A local energy with a node for a three-term power-law potential in three dimensions

(a) A particle in three dimensions has H = −∇² + V with V = 9r³ − r²/4 − 6/r (ħ²/2m = 1). E₀ < E₁ < … are its levels with angular momentum ℓ = 1. Bound the excited level E₁.
(b) As in (a), with V = 9r³ − r² − 6/r.

Bounds are rounded outwards (lower ones down, upper ones up). Gaps and percentages come from the rounded numbers as printed.

(a) Writing ψ = rYf(r), with Y a spherical harmonic, makes f a radial function in 5 dimensions, with ∇²f = f″ + 4f′/r and weight r⁴.

Let ξ = P exp(−∫W dr) have one node. States that vanish at ξ's node form a subspace of codimension one, on which Barta's argument works on each side, so E₁ ≥ inf U with U = Hξ/ξ = V + div W − W² + (2WP′ − ∇²P)/P and div W = W′ + 4W/r. W is chosen to cancel the pole, and primes mean d/dr.

Take P = r − 2/3 and W = 9r/2. Then
  2WP′ − ∇²P = 9r − 4/r = (9 + 6/r)(r − 2/3)
  V + div W − W² = 9r³ − 41r²/2 + 45/2 − 6/r
  U = 9r³ − 41r²/2 + 63/2
  U − 125/8 = 9r³ − 41r²/2 + 127/8 = (r − 3/2)²(9r + 43/8) + (9/8)(r − 11/6)² ≥ 0
so E₁ ≥ 125/8 > 15.6.

Upper bound. The eigenvalues of H on any two-dimensional subspace, its Ritz values, lie above E₀ and E₁ in turn. Take φ = r² e^(−6r) and the orthogonal χ = (r − 3/4)φ. Matrix elements are taken as (g, Hh) = ∫(g′h′ + Vgh). Averaging over the normalized φ², ⟨rⁿ⁺¹⟩/⟨rⁿ⟩ = (n + 9)/12, so ⟨1/r²⟩ = 18/7, ⟨1/r⟩ = 3/2, ⟨r⟩ = 3/4, ⟨r²⟩ = 5/8, ⟨r³⟩ = 55/96, ⟨r⁴⟩ = 55/96 and ⟨r⁵⟩ = 715/1152. Then
  (φ, Hφ) = ⟨9r³ − r²/4 + 36 − 30/r + 4/r²⟩ = 165/32 − 5/32 + 36 − 45 + 72/7 = 44/7
  (φ, Hχ) = ⟨9r⁴ − 7r³ + 3r²/16 + 36r − 63 + 57/(2r) − 3/r²⟩ = 165/32 − 385/96 + 15/128 + 27 − 63 + 171/4 − 54/7 = 803/2688
  (χ, Hχ) = ⟨9r⁵ − 55r⁴/4 + 87r³/16 + 2295r²/64 − 96r + 333/4 − 207/(8r) + 9/(4r²)⟩ = 715/128 − 3025/384 + 1595/512 + 11475/512 − 72 + 333/4 − 621/16 + 81/14 = 7843/5376
  ‖χ‖² = ⟨r² − 3r/2 + 9/16⟩ = 5/8 − 9/8 + 9/16 = 1/16
The Ritz values solve (E − 44/7)(E − 7843/336) = 644809/451584, so E₀ ≤ 9955/672 − √((5731/672)² + 644809/451584) < 6.3 and E₁ ≤ 9955/672 + √((5731/672)² + 644809/451584) < 23.5.

So 15.6 ≤ E₁ ≤ 23.5, a gap of 49% of the spacing E₁ − E₀ (16.2). Numerically (uncertified) E₁ ≈ 21.92. On the same scale the lower bound misses it by 39%, and the upper by 9.8%.

(b) Take P = r − 2/3 and W = 9r/2. Then
  2WP′ − ∇²P = 9r − 4/r = (9 + 6/r)(r − 2/3)
  V + div W − W² = 9r³ − 85r²/4 + 45/2 − 6/r
  U = 9r³ − 85r²/4 + 63/2
  U − 27/2 = 9r³ − 85r²/4 + 18 = (r − 3/2)²(9r + 7/4) + 4(r − 15/8)² ≥ 0
so E₁ ≥ 27/2 = 13.5.

Take P = r − 3/4 and W = 7r/2 + 1/(32r). Then
  2WP′ − ∇²P = 7r − 63/(16r) = (7 + 21/(4r))(r − 3/4)
  V + div W − W² = 9r³ − 53r²/4 + 553/32 − 6/r + 95/(1024r²)
  U = 9r³ − 53r²/4 + 777/32 − 3/(4r) + 95/(1024r²)
  r²(U − 96/5) = 9r⁵ − 53r⁴/4 + 813r²/160 − 3r/4 + 95/1024 = (r − 19/20)²[(r − 1/8)²(9r + 579/125) + 367r²/250 + 1679r/8000] + 3721r/32000 + 5491/200000 ≥ 0
so E₁ ≥ 96/5 = 19.2.

Upper bound. Take φ = r² e^(−6r) and the orthogonal χ = (r − 3/4)φ. Averaging over the normalized φ², ⟨rⁿ⁺¹⟩/⟨rⁿ⟩ = (n + 9)/12, so ⟨1/r²⟩ = 18/7, ⟨1/r⟩ = 3/2, ⟨r⟩ = 3/4, ⟨r²⟩ = 5/8, ⟨r³⟩ = 55/96, ⟨r⁴⟩ = 55/96 and ⟨r⁵⟩ = 715/1152. Then
  (φ, Hφ) = ⟨9r³ − r² + 36 − 30/r + 4/r²⟩ = 165/32 − 5/8 + 36 − 45 + 72/7 = 1303/224
  (φ, Hχ) = ⟨9r⁴ − 31r³/4 + 3r²/4 + 36r − 63 + 57/(2r) − 3/r²⟩ = 165/32 − 1705/384 + 15/32 + 27 − 63 + 171/4 − 54/7 = 593/2688
  (χ, Hχ) = ⟨9r⁵ − 29r⁴/2 + 105r³/16 + 567r²/16 − 96r + 333/4 − 207/(8r) + 9/(4r²)⟩ = 715/128 − 1595/192 + 1925/512 + 2835/128 − 72 + 333/4 − 621/16 + 81/14 = 15161/10752
  ‖χ‖² = ⟨r² − 3r/2 + 9/16⟩ = 5/8 − 9/8 + 9/16 = 1/16
The Ritz values solve (E − 1303/224)(E − 15161/672) = 351649/451584, so E₀ ≤ 9535/672 − √((2813/336)² + 351649/451584) < 5.8 and E₁ ≤ 9535/672 + √((2813/336)² + 351649/451584) < 22.7.

So 19.2 ≤ E₁ ≤ 22.7, a gap of 22% of the spacing E₁ − E₀ (15.9). Numerically (uncertified) E₁ ≈ 21.16. On the same scale the lower bounds 13.5 and 19.2 miss it by 48% and 12%, and the upper by 9.7%.